Weighted clusters for the transverse-field Ising ferromagnet on a modulated body-centred cubic lattice, J = (−1, −0.5), h = 3

Spins 1/2 with Pauli matrices X, Y, Z sit on an infinite body-centred cubic lattice with a periodic pattern of couplings. Its 3D cell has three sites (A1, A2, B), and A2(−1,0,0) is A2 shifted by (−1,0,0) cells. Each cell's twelve bonds form two symmetry classes:
class 1, J₁ = −1: A1–A2, A1–A2(−1,0,0), A1–A2(0,−1,0), A1–A2(−1,−1,0) (making sheets)
class 2, J₂ = −0.5: A1–B, A1–B(−1,0,0), A1–B(0,1,0), A1–B(−1,1,0), A2–B(0,0,1), A2–B(−1,0,1), A2–B(0,1,1), A2–B(−1,1,1) (making sheets)
H = Σ J ZᵢZⱼ − h Σ Xᵢ counts each bond once, with h = 3. Bound the ground-state energy per site, e.

Bounds are rounded outwards (lower ones down, upper ones up). Unless stated otherwise, gaps and percentages come from the printed numbers.

Let z₁, z₂ be the means of ⟨ZZ⟩ over each class and x(A), x(B) those of ⟨X⟩ over each letter's sites. Then e = −(4/3)z₁ − (4/3)z₂ − 2x(A) − x(B). A site's X term anticommutes with its half of its bonds, of norm 3 at an A site and 2 at a B site. Their squares add, so e ≥ −(2/3)√(3² + 3²) − (1/3)√(3² + 2²) ≥ −4.0303.

Any state bounds e from above. These repeat a unit along the given cell vectors, perhaps with commuting or disjoint gates on top, so that interval arithmetic can evaluate them on the infinite lattice.
optimized unit | repeated by | e ≤
three unentangled spins | (1,0,0) (0,1,0) (0,0,1) | −3.5284
three spins with 12 commuting gates exp(−iθSᶻSᶻ), one a bond, in local axes | (1,0,0) (0,1,0) (0,0,1) | −3.5378
one 15-site cluster | (1,0,1) (1,−1,−1) (0,2,−1) | −3.5334
one 16-site and two 1-site clusters joined by four 4-site gates | (1,2,−1) (1,0,1) (1,−1,−1) | −3.5357

For Anderson's cluster bound, spread one cell's total couplings, −4 for z₁, −4 for z₂, −6 for x(A) and −3 for x(B), over the matching terms in a cluster, to make an operator W. Averaged over its symmetry copies, ⟨W⟩ = 3e in the ground state, so e ≥ λ/3 for its lowest eigenvalue λ. The weights can be tuned, and other terms added with weights that cancel over equivalent places, since neither changes that average. These are six of 50 clusters tried with tuned weights, each the best trade-off of bound and simplicity in its size range, except IV, picked as a weaker contrast:
I, A1 with four of its eight neighbours: A1, A2(−1,0,0), A2(0,−1,0), B, B(−1,1,0)
II, a square with three of its 22 neighbours: A1, A2, A1(1,0,0), B, A2(0,−1,0), A1(0,−1,0), A1(1,−1,0)
III, a square with four of its 22 neighbours and one further site: A1, A2, A1(1,1,0), B(0,1,0), A2(0,0,−1), A2(1,1,−1), A1(1,1,−1), A1(1,0,0), A1(0,1,0)
IV, A1 with four of its eight neighbours and four further sites: A1, A2, A2(−1,0,0), A2(0,−1,0), A2(−1,−1,0), B(0,0,1), B(−2,0,1), B(−1,1,1), B(−1,−1,1)
V, A1 with its eight neighbours and two further sites: A1, A2, A2(−1,0,0), A2(0,−1,0), A2(−1,−1,0), B(−1,0,1), B, B(−1,0,0), B(0,1,0), B(−1,1,0), A2(0,0,−1)
VI, a class-2 square with ten of its 22 neighbours: A1, B, A2(0,0,−1), B(−1,1,0), B(−1,0,0), B(0,1,0), A2(−1,0,0), A2(0,−1,0), A1(1,0,−1), A1(0,1,−1), A1(1,−1,0), A1(−1,1,0), A2(1,−1,−1), A2(−1,1,−1)

The table has certified lower bounds on e, with the number of free weights in brackets. The gap is from a row's best bound to the best trial state's energy, relative to that energy's magnitude, 3.5378.
cluster | sites | bonds by class | equal weights | tuned weights | added pair terms | added three-site terms | gap | seconds
I | 5 | 2+2 | −3.7896 | −3.6550 (1) | none free | none free | 3.3% | <0.1
II | 7 | 6+4 | −3.6184 | −3.5916 (6) | −3.5909 (21) | −3.5906 (84) | 1.5% | 0.8
III | 9 | 6+6 | −3.6097 | −3.5714 (8) | −3.5670 (31) | −3.5661 (155) | 0.80% | 9
IV | 9 | 4+8 | −3.6270 | −3.5939 (1) | none free | none free | 1.6% | 0.2
V | 11 | 4+12 | −3.6927 | −3.5564 (5) | −3.5538 (12) | −3.5533 (38) | 0.44% | 3
VI | 14 | 8+12 | −3.6442 | −3.5609 (6) | −3.5559 (24) | not run | 0.51% | 32
On V, tuned weights close 88% of the gap from −3.6927, added pair terms 1.7% and added three-site terms 0.32%.

Number the sites of V from 1 to 11. Each row's terms share its weight evenly.
for | terms | equal weight | mean in a ground state of that W | tuned weight
z₁ | 1–2, 1–3, 1–4, 1–5 | −4 | 0.720 | −4
z₂ | 1–7, 1–8, 1–9, 1–10 | −4/3 | 0.560 | −3.3
z₂ | 2–6, 3–6, 4–6, 5–6 | −4/3 | 0.633 | −0.4
z₂ | 7–11, 8–11, 9–11, 10–11 | −4/3 | 0.424 | −0.3
x(A) | 1 | −1 | 0.329 | −3.7
x(A) | 2, 3, 4, 5 | −4 | 0.664 | −2.2
x(A) | 11 | −1 | 0.794 | −0.1
x(B) | 6 | −0.6 | 0.581 | −0.3
x(B) | 7, 8, 9, 10 | −2.4 | 0.798 | −2.7
Equal weights let x(A) be 0.329 on site 1 but 0.794 on the equivalent site 11. Tuning gives these two terms the weights −3.7 and −0.10, and both means become 0.573 in a mixture of the tuned W's lowest states. With these rounded weights, interval Cholesky factorization proves W ≥ −10.6692, so e ≥ −3.5564.

That optimum still tells apart operators that the lattice makes equivalent. Added terms equalize the sets (a) and (b) in turn, each the best of up to four tried, using two of the seven further free weights.
set | added terms | mean just before its turn | weight
(a) | Z₁Z₆ | 0.571 | −1.53
(a) | Z₂Z₉, Z₃Z₁₀, Z₄Z₇, Z₅Z₈ | 0.587 | 1.53
(b) | Y₁Y₆ | −0.021 | −0.55
(b) | Y₂Y₉, Y₃Y₁₀, Y₄Y₇, Y₅Y₈ | −0.010 | 0.55
The nine earlier weights are now −4, −3.43, −0.5, −0.07, −4.5, −1.5, 0, −1.6, −1.4. With this rounding, W ≥ −10.6633, so e ≥ −3.5545, a gain of 0.0019. With unrounded weights, the two steps bring 42% and 58% of the gain. The table's −3.5538 comes from a separate certificate, with all twelve free weights tuned to seven decimals.

The best lower bound is the table's entry for V with added three-site terms, whose certificate isn't printed. So −3.5533 ≤ e ≤ −3.5378, which is 0.0094 to 0.0249 below the unentangled state's −3.5284. Quantum Monte Carlo on 1152 sites at temperature 1/10 gives an uncertified −3.5384 ± 0.0008.
uncertified mean | optimum of cluster V | best trial state | difference × coefficient in e
z₁ | 0.6845 | 0.7175 | −0.0440
z₂ | 0.5955 | 0.6310 | −0.0473
x(A) | 0.5700 | 0.5354 | 0.0692
x(B) | 0.7066 | 0.6691 | 0.0375
The last column adds up to 0.0154, which differs from cluster V's gap of 0.0155 owing to rounding.

Retuning cluster V, without added terms, at other values of h gives these bounds, beside its uncertified means:
h | e ≥ | z₁ | z₂ | x(A) | x(B)
0 | −2.6667 | 1.00 | 1.00 | 0.00 | 0.00
1 | −2.7640 | 0.97 | 0.96 | 0.17 | 0.25
2 | −3.0565 | 0.88 | 0.83 | 0.35 | 0.48
4 | −4.2942 | 0.39 | 0.31 | 0.81 | 0.90
5 | −5.1892 | 0.23 | 0.17 | 0.92 | 0.96
7 | −7.1115 | 0.12 | 0.08 | 0.97 | 0.99
Used as a trial state at another h, the original ground state has energy e + (−(2/3)x(A) − (1/3)x(B))(h − 3), which can't be below that row's bound. Since e ≤ −3.5378, h = 4 gives (2/3)x(A) + (1/3)x(B) ≤ (−4.2942 + 3.5378)/(−1) ≤ 0.757 and h = 2 gives (2/3)x(A) + (1/3)x(B) ≥ (−3.0565 + 3.5378)/1 ≥ 0.481.